Lowest level of an undecomino with free, repulsive and attractive walls

· A B · ·
C D E F ·
G H I J K

In the union of these 11 unit squares, a particle has the energy ∫|∇ψ|² + ∮αψ², so that ∂ψ/∂n + αψ = 0 on the boundary. Here α = −2 along the left of CG; α = 0.5 along the top of C; and α = 0 (free, or Neumann) on every other wall. Bound the lowest eigenvalue λ, in the continuum, and decide its sign. Where is the coarse lower bound's slack?

Bounds are rounded outwards (lower ones down, upper ones up). Gaps come from the printed numbers.

A constant ψ gives λ ≤ (0.5×1 − 2×2)/11 = −7/22. Along a straight run of squares, the energy per unit probability is at least the lowest level of an interval with the same length and end coefficients.

direction | runs | length | α at the ends | level ≥
along x | AB | 2 | 0, 0 | 0
along x | CDEF | 4 | −2, 0 | −4.0001
along x | GHIJK | 5 | −2, 0 | −4.0001
along y | ADH, BEI | 3 | 0, 0 | 0
along y | CG | 2 | 0, 0.5 | 0.1850
along y | FJ | 2 | 0, 0 | 0
along y | K | 1 | 0, 0 | 0

No square's two runs are cheaper than D's, so slicing gives λ ≥ −4.0001.

From above, try a piecewise bilinear ψ with these corner values:

 ·  0  0  0  ·  ·
12  1  0  0  0  ·
17  2  0  0  0  0
19  2  0  0  0  0

Summed over A to K, ∫|∇ψ|² = (4 + 0 + 1084 + 16 + 0 + 0 + 1546 + 24 + 0 + 0 + 0)/6 = 1337/3 and ∫ψ² = (4 + 0 + 2842 + 28 + 0 + 0 + 4372 + 48 + 0 + 0 + 0)/36 = 3647/18. The integral of ψ² is 1610/3 where α = −2 and 157/3 where α = 0.5. So λ ≤ −10827/3647 ≤ −2.968.

Hersch's method gives each shared edge its own number p, and adds p∫ψ² over that edge to the energy on one side and −p∫ψ² on the other, which changes nothing in total. Each square then separates into intervals with these Robin coefficients at their ends (α at walls), and λ is at least the lowest square's level. The table gives each interval's two coefficients and its ground state, with rounded constants and coordinates measured within the square, and adds up the exact levels, each rounded down.

square | x ends: ground state | y ends: ground state | level ≥
A | (0, 1.732): cos(1.03x) | (−2.155, 0): cosh(2.21(1−y)) | 1.0671 − 4.8742 = −3.8071
B | (−1.732, 0): cosh(1.82(1−x)) | (−0.416, 0): cosh(0.693(1−y)) | −3.3289 − 0.4807 = −3.8096
C | (−2, 2.183): sinh(2.00(1−x) + 1.6) | (−0.204, 0.5): cos(0.420y + 0.45) | −3.9869 + 0.1763 = −3.8106
D | (−2.183, 1.905): cosh(2.19(1−x) + 1.3) | (−0.155, 2.155): sin(0.986(1−y) + 0.43) | −4.7821 + 0.9718 = −3.8103
E | (−1.905, 1.817): cosh(1.91(1−x) + 1.9) | (−0.416, 0.416): exp(−0.416y) | −3.6368 − 0.1731 = −3.8099
F | (−1.817, 0): cosh(1.90(1−x)) | (−0.187, 0): cosh(0.446(1−y)) | −3.6106 − 0.1993 = −3.8099
G | (−2, 1.99): cosh(2.00(1−x) + 3.0) | (0, 0.204): cos(0.437y) | −4.0008 + 0.1908 = −3.8100
H | (−1.99, 2.042): sinh(1.99(1−x) + 2.2) | (0, 0.155): cos(0.384y) | −3.9563 + 0.1473 = −3.8090
I | (−2.042, 1.994): cosh(2.04(1−x) + 2.2) | (0, 0.416): cos(0.604y) | −4.1732 + 0.3642 = −3.8090
J | (−1.994, 1.874): cosh(2.00(1−x) + 1.7) | (0, 0.187): cos(0.419y) | −3.9854 + 0.1759 = −3.8095
K | (−1.874, 0): cosh(1.95(1−x)) | (0, 0): 1 | −3.8074

Hence λ ≥ −3.8106, set by C. Subdividing tightens this. Each row below uses the optimal p on its grid for the lower bound, and Rayleigh–Ritz with piecewise biquadratic functions for the upper one. The best trial state's kinetic energy is 4.08. Graded parts grow as 1:3:5:… from both ends.

parts per side | numbers p | functions | lower | upper | gap/kinetic energy | time
1 | 14 | 61 | −3.8102 | −3.7458 | 1.6% | 7 ms
2 equal | 72 | 209 | −3.8093 | −3.8027 | 0.16% | 20 ms
4 graded | 320 | 769 | −3.8086 | −3.8071 | 0.037% | 30 ms
8 graded | 1344 | 2945 | −3.80830 | −3.80811 | 0.0047% | 90 ms
16 graded | 5504 | 11521 | −3.808227 | −3.808194 | 0.00081% | 0.4 s

The attraction pulls λ below zero, which the constant trial state is the first to prove.

With undivided squares, the best p makes all 11 levels equal, and their Lagrange multipliers act as probabilities. On the best trial state the 11 inequalities have a total slack of −3.808194 − (−3.8102) ≈ 0.0020. The shares, uncertified, are:

square | multiplier | trial probability | slack
G | 58.9% | 59.0% | 0.5%
C | 39.4% | 39.2% | 29.5%
H | 1.1% | 1.1% | 1.2%
D | 0.6% | 0.6% | 25.5%
A | <0.1% | 0.1% | 42.6%
the other six together | <0.1% | <0.1% | 0.7%